Delsarte–Yudin bounds for 34 particles on the sphere S² with the inverse-cube repulsion 1/r³

N = 34 classical particles lie on the unit sphere in ℝ³, and r is the chord between two. The energy E sums 1/r³ over all 561 pairs, and E₀ is its minimum.

Bounds are rounded outwards (lower ones down, upper ones up). Gaps come from the printed bounds, and shares of the gap are rounded so that they add up.

With t = x·y = 1 − r²/2, a pair has f(t) = 1/(2 − 2t)^(3/2). The zonal polynomials of S² are P₁ = t, P₂ = (3t² − 1)/2, P₃ = (5t³ − 3t)/2, P₄ = (35t⁴ − 30t² + 3)/8, P₅ = (63t⁵ − 70t³ + 15t)/8, P₆ = (231t⁶ − 315t⁴ + 105t² − 5)/16, … By the addition theorem, each structure factor S_k = 1 + (1/17) Σ_pairs P_k(t) is a sum of squares. For h = Σ c_k P_k,
E = 578 c₀ − 17 h(1) + Σ_pairs (f − h) + 17 Σ_(k≥1) c_k S_k,
so E₀ ≥ 578 c₀ − 17 h(1) if h ≤ f and c₁, c₂, … ≥ 0.

Where should h touch f? The uniform moments are ⟨t^j⟩ = 0, 1/3, 0, 1/5, 0, 1/7, 0, 1/9, 0, … If S₁ to S_m vanished, a particle's 33 partners would have Σ t^j = 34⟨t^j⟩ − 1 = −1, 31/3, −1, 29/5, −1, 27/7, −1, 25/9, −1, … up to j = m. Rule m, the Gauss or Radau quadrature for these sums, puts w partners at each root t of a polynomial. As f's derivatives are nonnegative, its Hermite interpolant there is an h ≤ f. Each has c_k ≥ 0, and proves E₀ ≥ 17 Σ w f. The last column is the rule's own 1 + Σ w P_(m+1)(t), which no real configuration can make negative. All entries are calculated from the unrounded t and w.
m | polynomial | t (w) | f(t) | lower bound | S_(m+1)
1 | 33t + 1 | −1/33 (33) | 0.3381 | 189 | −15
2 | (t + 1)(24t − 7) | −1 (8.23), 7/24 (24.77) | 0.1250, 0.5931 | 267 | −17
3 | 45t² + 3t − 14 | −0.592 (16.41), 0.525 (16.59) | 0.1760, 1.081 | 354 | −11
4 | (t + 1)(35t² − 11t − 7) | −1 (3.63), −0.317 (16.77), 0.631 (12.59) | 0.1250, 0.2340, 1.578 | 412 | −11
5 | 125t³ + 15t² − 69t − 3 | −0.785 (9.03), −0.043 (14.49), 0.708 (9.48) | 0.1483, 0.3318, 2.238 | 465.2 | −8.1
6 | (t + 1)(385t³ − 105t² − 165t + 21) | −1 (2.01), −0.597 (10.61), 0.122 (12.61), 0.748 (7.77) | 0.1250, 0.1751, 0.4298, 2.797 | 497.2 | −7.6
7 | 315t⁴ + 70t³ − 240t² − 30t + 21 | −0.871 (5.51), −0.384 (10.38), 0.257 (10.59), 0.776 (6.53) | 0.1382, 0.2171, 0.5520, 3.325 | 519.5 | −5.0
8 | (t + 1)(441t⁴ − 56t³ − 294t² + 24t + 21) | −1 (1.22), −0.748 (6.86), −0.244 (9.74), 0.331 (9.25), 0.788 (5.92) | 0.1250, 0.1530, 0.2548, 0.6461, 3.623 | 529.13 | −3.0
9 | 567t⁵ + 315t⁴ − 490t³ − 210t² + 75t + 15 | −0.926 (3.18), −0.628 (6.8), −0.158 (8.83), 0.364 (8.49), 0.792 (5.7) | 0.1322, 0.1703, 0.2838, 0.6970, 3.733 | 531.98 | 2.0
At m = 10, the rule has a root outside (−1, 1). Rule 9 has S₁₁ = 9.3, S₁₂ = −0.97, S₁₃ = −2.9, S₁₄ = 1.5, S₁₅ = −0.34.

For an explicit h of degree 5, round the nodes to −0.8, −0.8, 0, 0, 0.7, 0.7 (doubled where h is tangent). Calculated unrounded and shown to 4 decimals, f's divided differences are
order 0: 0.1464, 0.1464, 0.3536, 0.3536, 2.1517, 2.1517
order 1: 0.122, 0.2589, 0.5303, 2.5687, 10.7583
order 2: 0.1712, 0.3392, 2.912, 11.6994
order 3: 0.2101, 1.7152, 12.5534
order 4: 1.0034, 7.2255
order 5: 4.1481
h = 0.1464 + 0.122(t + 0.8) + 0.1712(t + 0.8)² + 0.2101(t + 0.8)²t + 1.0034(t + 0.8)²t² + 4.1481(t + 0.8)²t²(t − 0.7)
= 0.3536 + 0.5303t − 0.7089t² − 0.1756t³ + 4.7367t⁴ + 4.1481t⁵
= 1.0646 + 2.2027 P₁ + 2.2341 P₂ + 1.7734 P₃ + 1.0827 P₄ + 0.5267 P₅.
Here f − h = (t + 0.8)²t²(t − 0.7)² f⁽⁶⁾(ξ)/720 ≥ 0, h(1) = 8.8842 and E₀ ≥ 464.

Rule 9 violates S₁₂ ≥ 0. Linear programs go further, with h ≤ f proved in interval arithmetic.
degree | k > 9 held at S_k ≈ 0 | nearest shells t (w) with w ≥ 0.01, uncertified | lower bound | next S_k ≤ −0.002 (k ≤ 28) | seconds
12 | 12 | −0.154 (8.76), 0.365 (8.46), 0.792 (5.7) | 532.03 | S₁₃ = −3.8 | 0.1
13 | 12, 13 | −0.095 (6.74), 0.373 (8.17), 0.793 (5.66) | 532.37 | S₁₄ = −2.4 | 0.2
14 | 12, 13, 14 | −0.003 (4.16), 0.381 (7.82), 0.793 (5.64) | 532.61 | S₁₅ = −3.4 | 0.2
15 | 12, 13, 14, 15 | 0.156 (3.16), 0.4 (6.74), 0.794 (5.59) | 532.94 | S₁₆ = −2.2 | 0.1
28 | 12, 13, 14, 15, 16, 17, 25, 26, 27 | 0.267 (4.63), 0.435 (4.53), 0.795 (5.55) | 533.21 | – | 0.2

The best of 1000 numerical descents has, numerically, the point group D2, 9 kinds of site and the Delaunay coordinations 5 (×12), 6 (×22), with t from −1 to 0.834. Its verified energy gives 533.21 ≤ E₀ ≤ 537.29. Relative to the upper bound, the gap is 65% at degree 1, 50% at 2, 34% at 3, 23% at 4, 13% at 5, 7.5% at 6, 3.3% at 7, 1.5% at 8, 0.99% at 9, 0.98% at 12, 0.92% at 13, 0.87% at 14, 0.81% at 15 and 0.76% at 28.

Of the remaining gap of 4.08, Σ (f − h) supplies 53.6% (all shares are uncertified, and from unrounded values). Here the trial's pairs are assigned to the relaxed optimum's nearest shell in t, for the first 7 of 10:
r | partners, relaxed | partners, trial | share of gap
0.641 | 5.55 | 5.65 | 50.7%
1.063 | 4.53 | 4.47 | 1.9%
1.211 | 4.63 | 5.06 | 0.2%
1.510 | 6.44 | 5.76 | 0.5%
1.652 | 3.19 | 3.76 | 0.1%
1.798 | 1.53 | 2.12 | under 0.1%
1.831 | 3.68 | 2.12 | under 0.1%
The S_k supply 46.4%, with 14.0% from those that the next table leaves out. Forbidding P_k at degree 28 adds the last column to the relative gap. A 0 means zero within the solvers' tolerance.
k | c_k | relaxed S_k | trial S_k | share of gap | loss
1 | 3.26 | 0 | 0 | 0% | 82%
2 | 3.79 | 0 | 0.0017 | 2.7% | 60%
6 | 1.31 | 0 | 0.012 | 6.4% | 10%
7 | 0.705 | 0 | 0.015 | 4.3% | 5.5%
8 | 0.298 | 0 | 0.046 | 5.8% | 2.2%
9 | 0.0788 | 0 | 0.14 | 4.7% | 0.48%
10 | 0 | 3.6 | 4.4 | 0% | 0
11 | 0 | 5.6 | 3.4 | 0% | 0
12 | 0.0248 | 0 | 0.82 | 8.5% | 0.065%

No slack term can exceed the gap, so a ground state has every r ≥ 0.41 (by interval bounds on the last f − h; the trial's least is 0.576) and S₁ ≤ 4.08/(17c₁) ≤ 0.074, or |Σx| ≤ 1.6.